A ground-state bootstrap for the compass ladder in a field

Each cell n ∈ ℤ has two spins ½, with Pauli matrices (Xₙ, Yₙ, Zₙ) and (X′ₙ, Y′ₙ, Z′ₙ), and

H = Σₙ [−XₙXₙ₊₁ − X′ₙX′ₙ₊₁ + 1.5 ZₙZ′ₙ − 2 (Zₙ + Z′ₙ)].

Without a trial state, bound ⟨XₙXₙ₊₁⟩ and the energy per cell, e, in every translation-invariant ground state.

Bounds are rounded outwards (lower ones down, upper ones up). Widths and percentages come from the printed bounds.

A ground state is stationary and no local operator A can lower its energy, so ⟨[H, A]⟩ = 0 and ⟨A†[H, A]⟩ ≥ 0. For example,

[H, Xₙ] = 2i(−2Yₙ + 1.5YₙZ′ₙ),
[H, Zₙ] = 2i(Xₙ₋₁Yₙ + YₙXₙ₊₁),
[H, X′ₙ] = 2i(−2Y′ₙ + 1.5ZₙY′ₙ),
[H, Z′ₙ] = 2i(X′ₙ₋₁Y′ₙ + Y′ₙX′ₙ₊₁).

A semidefinite program over locally translation-invariant density matrices on five spins (ordered 1, 1′, 2, …) gives only ⟨XₙXₙ₊₁⟩ ≥ −1. Each line adds one equation, or the real part of one inequality, rescaled and with its strings translated to the origin. It was picked for its gain and brevity, from up to 12 violated ones tried at that step. Its value at the previous optimum and the program's new bound follow. Any last steps that gained almost nothing are left out.
- A = X₁ + 2iY₁: ⟨20Z₁ + 12Z′₁ − 15Z₁Z′₁ + 16X₁X₂⟩ ≥ 16 (was −16.00), and now ⟨XₙXₙ₊₁⟩ ≥ −0.295.
- A = X′₁ + iY′₁ + 2Z₁X′₁: ⟨5Z₁ − 6Z′₁ + Z₁Z′₁ − 8X₁X₂ − 2X′₁X′₂⟩ ≤ 2 (was 10.43), and now ⟨XₙXₙ₊₁⟩ ≥ −0.155.
- A = Z₁: ⟨X₁X₂⟩ ≥ 0 (was −0.15), and now ⟨XₙXₙ₊₁⟩ ≥ −0.001.

Starting afresh from ⟨XₙXₙ₊₁⟩ ≤ 1:
- A = X₁Y₂: ⟨2Z₁ − 4X₁X₂ + 4Y₁Y₂ − 3Y₁Z′₁Y₂ + 3X₁X₂Z′₂ + 2X₁Z₂X₃⟩ = 0 (was −4.00), and now ⟨XₙXₙ₊₁⟩ ≤ 0.964.
- A = 2X₁ + iY₁ + X₁Z′₁: ⟨6Z₁ + 2Z′₁ − Z₁Z′₁ + 2X₁X₂ + 2X′₁X′₂⟩ ≥ 5 (was 4.78), and now ⟨XₙXₙ₊₁⟩ ≤ 0.963.
- A = 3X₁ + iY₁: ⟨20Z₁ + 9Z′₁ − 15Z₁Z′₁ + 2X₁X₂⟩ ≥ 12 (was 11.75), and now ⟨XₙXₙ₊₁⟩ ≤ 0.951.

Starting afresh from e ≤ 5.725:
- A = X′₁X₂ + iX′₁Y₂ + iY′₁X₂: ⟨13Z₁ + 13Z′₁ − 9Z₁Z′₁ − 8Z′₁Z₂ + 2X₁X₂ − 3Z₁Z₂ + 2X′₁X′₂ − 3Z′₁Z′₂ + 3Z₁Z′₁Z₂ + 3Z′₁Z₂Z′₂⟩ ≥ 8 (was −53.56), and now e ≤ 0.001.
- A = 2X′₁ + 2iY′₁ + X′₁Z₂: ⟨8Z₁ + 36Z′₁ − 27Z₁Z′₁ + 16Z′₁Z₂ + 4X₁X₂ + 12Z₁Z₂ + 16X′₁X′₂ − 12Z₁Z′₁Z₂⟩ ≥ 32 (was −16.04), and now e ≤ −0.719.
- A = X₁ + iY₁ + iY₁Z′₁: ⟨6Z₁ − 2Z′₁ − Z₁Z′₁ + 8X₁X₂ + 4X′₁X′₂ + 4X₁Z′₁X₂ + 4X₁X₂Z′₂⟩ ≥ 2 (was −15.03), and now e ≤ −1.394.

The state may be averaged over complex conjugation and over the Pauli strings that commute with H, which settles many equations. With the remaining ones that fit the window (for single strings A within it), and the inequalities of all A on k adjacent spins, the bounds are as follows. Widths are those of e, relative to the estimate |e| ≈ 3.30735 from the trial state below.

spins | k | equations | ⟨XₙXₙ₊₁⟩ | e | width / |e| | time
4 | 1 | 0 | −0.001 to 0.975 | −3.578 to −2.499 | 33% | 0.1 s
5 | 2 | 5 | 0.096 to 0.940 | −3.487 to −2.513 | 29% | 0.2 s
6 | 3 | 36 | 0.195 to 0.906 | −3.420 to −2.800 | 19% | 2 s

A matrix-product state of bond dimension 32 has ⟨XₙXₙ₊₁⟩ = 0.6649 and proves e ≤ −3.30735. On six spins:

conditions | ⟨XₙXₙ₊₁⟩
equations only | −0.939 to 0.946
equations, k = 1 | 0.101 to 0.936
equations, k = 2 | 0.106 to 0.910
equations, k = 3 | 0.195 to 0.906
e ≤ −3.30735 only | 0.308 to 0.957
equations, k = 3, e ≤ −3.30735 | 0.419 to 0.850

On six spins positivity alone gives e ≥ −3.420, and commutators add nothing to these digits. Without a trial state, the best bounds are 0.195 ≤ ⟨XₙXₙ₊₁⟩ ≤ 0.906 and −3.420 ≤ e ≤ −2.800. They come from the first table's row for six spins. The programs' certificates are not printed.